A particle in a polyomino of 16 squares with three partitions

· · A · ·
B C D E ·
F G H I ·
J K L M N
· · O P ·

A to P are unit squares. Walls of zero thickness stand between F and G, between J and K and between K and L. Bound the lowest eigenvalue λ of the continuum −∇² in the lettered region, with ψ = 0 on its walls. How much does λ rise when one square is removed?

Bounds, including those on each rise, are rounded outwards (lower ones down, upper ones up). Gaps and rises come from the printed bounds.

Enlarging the region lowers λ, so the enclosing 5×5 box gives λ ≥ π²(1/25 + 1/25) ≥ 0.7895. Rounding it into a disc of the same area 16 also lowers it (Faber–Krahn), so λ ≥ 2.4048²π/16 ≥ 1.135. Along a wall-to-wall chord of length ℓ, the kinetic energy is at least π²/ℓ² per unit probability. Summed over the axis-parallel chords through a point, 1/ℓ² is 1/25 + 1/16 = 41/400 in D; 1/16 + 1/16 = 1/8 in E; 1/25 + 1/9 = 34/225 in H and L; 1/16 + 1/9 = 25/144 in B, C, I and M; 1/9 + 1/9 = 2/9 in G; 1/25 + 1/4 = 29/100 in O; and no less in A, F, J, K, N and P. So λ ≥ 41π²/400 ≥ 1.011.

The inscribed 2×4 rectangle DEHILMOP gives λ ≤ 5π²/16 ≤ 3.085. A better trial state mixes the normalized ground states of three rectangles, each extended by zero: u₁ on DEHILMOP (2×4, level 3.085), u₂ on CDEGHI (3×2, level 3.565) and u₃ on LMN (3×1, level 10.97). Where they overlap, (∫uᵢuⱼ, ∫∇uᵢ·∇uⱼ) is (0.486, 0.834) for u₁u₂; (0.469, 0.805) for u₁u₃. These are rounded to the safe side, and ψ = 10u₁ + 6u₂ + u₃ has ∫ψ² ≥ 204.7 and ∫|∇ψ|² ≤ 563.99, so λ ≤ 2.756.

Hersch's method gives each shared edge its own number p, and adds p∫ψ² over that edge to the energy on one side and −p∫ψ² on the other, which changes nothing in total. Each square then separates into intervals with these Robin coefficients at their ends (∞ at walls), and λ is at least the lowest square's level. The table gives each interval's two coefficients and its ground state, with rounded constants and coordinates measured within the square, and adds up the exact levels, each rounded down.

square | x ends: ground state | y ends: ground state | level ≥
A | (∞, ∞): sin(πx) | (−2.8, ∞): sinh(2.78(1−y)) | 9.869 − 7.720 = 2.149
B | (∞, −2): sinh(1.92x) | (2.8, ∞): sin(2.43(1−y)) | −3.668 + 5.892 = 2.224
C | (2, −0.7): sinh(0.264x + 0.13) | (−0.1, ∞): sin(1.50(1−y)) | −0.070 + 2.263 = 2.193
D | (0.7, 0.8): cos(1.15x − 0.55) | (−0.4, 2.8): sin(0.834(1−y) + 0.29) | 1.328 + 0.695 = 2.023
E | (−0.8, ∞): sin(0.759(1−x)) | (−0.4, ∞): sin(1.26(1−y)) | 0.576 + 1.598 = 2.174
F | (∞, ∞): sin(πx) | (2.8, −2.8): exp(2.8y) | 9.869 − 7.840 = 2.029
G | (∞, −0.8): sin(0.759x) | (2.8, 0.1): sin(1.24y + 0.42) | 0.576 + 1.527 = 2.103
H | (0.8, 0.3): cos(0.981x − 0.68) | (0.9, 0.4): cos(1.06y − 0.70) | 0.962 + 1.129 = 2.091
I | (−0.3, ∞): sin(1.35(1−x)) | (−0.1, 0.4): cos(0.486y + 0.20) | 1.829 + 0.236 = 2.065
J | (∞, ∞): sin(πx) | (∞, −2.8): sinh(2.78y) | 9.869 − 7.720 = 2.149
K | (∞, ∞): sin(πx) | (∞, −2.8): sinh(2.78y) | 9.869 − 7.720 = 2.149
L | (∞, 0.2): sin(1.69x) | (0.9, −0.9): exp(0.9y) | 2.851 − 0.810 = 2.041
M | (−0.2, 2.8): sin(1.03(1−x) + 0.35) | (1.3, 0.1): cos(1.01y − 0.91) | 1.054 + 1.018 = 2.072
N | (−2.8, ∞): sinh(2.78(1−x)) | (∞, ∞): sin(πy) | −7.720 + 9.869 = 2.149
O | (∞, −0.3): sin(1.35x) | (∞, −0.9): sin(0.542y) | 1.829 + 0.294 = 2.123
P | (0.3, ∞): sin(1.74(1−x)) | (∞, −1.3): sinh(0.978y) | 3.032 − 0.956 = 2.076

Hence λ ≥ 2.023, set by D. Subdividing tightens this. Each row below uses the optimal p on its grid for the lower bound, and Rayleigh–Ritz with piecewise biquadratic functions for the upper one. Graded parts grow as 1:3:5:… from both ends.

parts per side | numbers p | functions | lower | upper | gap/upper | time
1 | 19 | 39 | 2.084 | 2.361 | 12% | 5 ms
2 equal | 102 | 205 | 2.153 | 2.323 | 7.3% | 20 ms
4 equal | 460 | 921 | 2.216 | 2.305 | 3.9% | 30 ms
8 equal | 1944 | 3889 | 2.252 | 2.297 | 2.0% | 0.1 s
8 graded | 1944 | 3889 | 2.271 | 2.291 | 0.87% | 0.2 s
16 graded | 7984 | 15969 | 2.2832 | 2.2894 | 0.27% | 0.7 s

The certificate's 2.023 closes 77% of the gap between Faber–Krahn's 1.135 and the upper bound 2.2894.

Removing a square can only raise λ. The same method encloses the new level, here for seven of the squares, favouring the well-occupied ones, beside the (uncertified) probability that each held before. Rises are measured from [2.2832, 2.2894].

removed | probability | lower | upper | rise
C, which cuts off BFJ | 4.4% | 2.681 | 2.690 | 17% to 18%
D, which cuts off A | 15% | 3.124 | 3.134 | 36% to 38%
G, which cuts off K | 5.9% | 2.822 | 2.828 | 23% to 24%
H | 30% | 4.319 | 4.332 | 88% to 90%
I | 15% | 3.761 | 3.786 | 64% to 66%
M, which cuts off N | 11% | 2.877 | 2.892 | 25% to 27%
O | 1.4% | 2.422 | 2.434 | 5.7% to 6.7%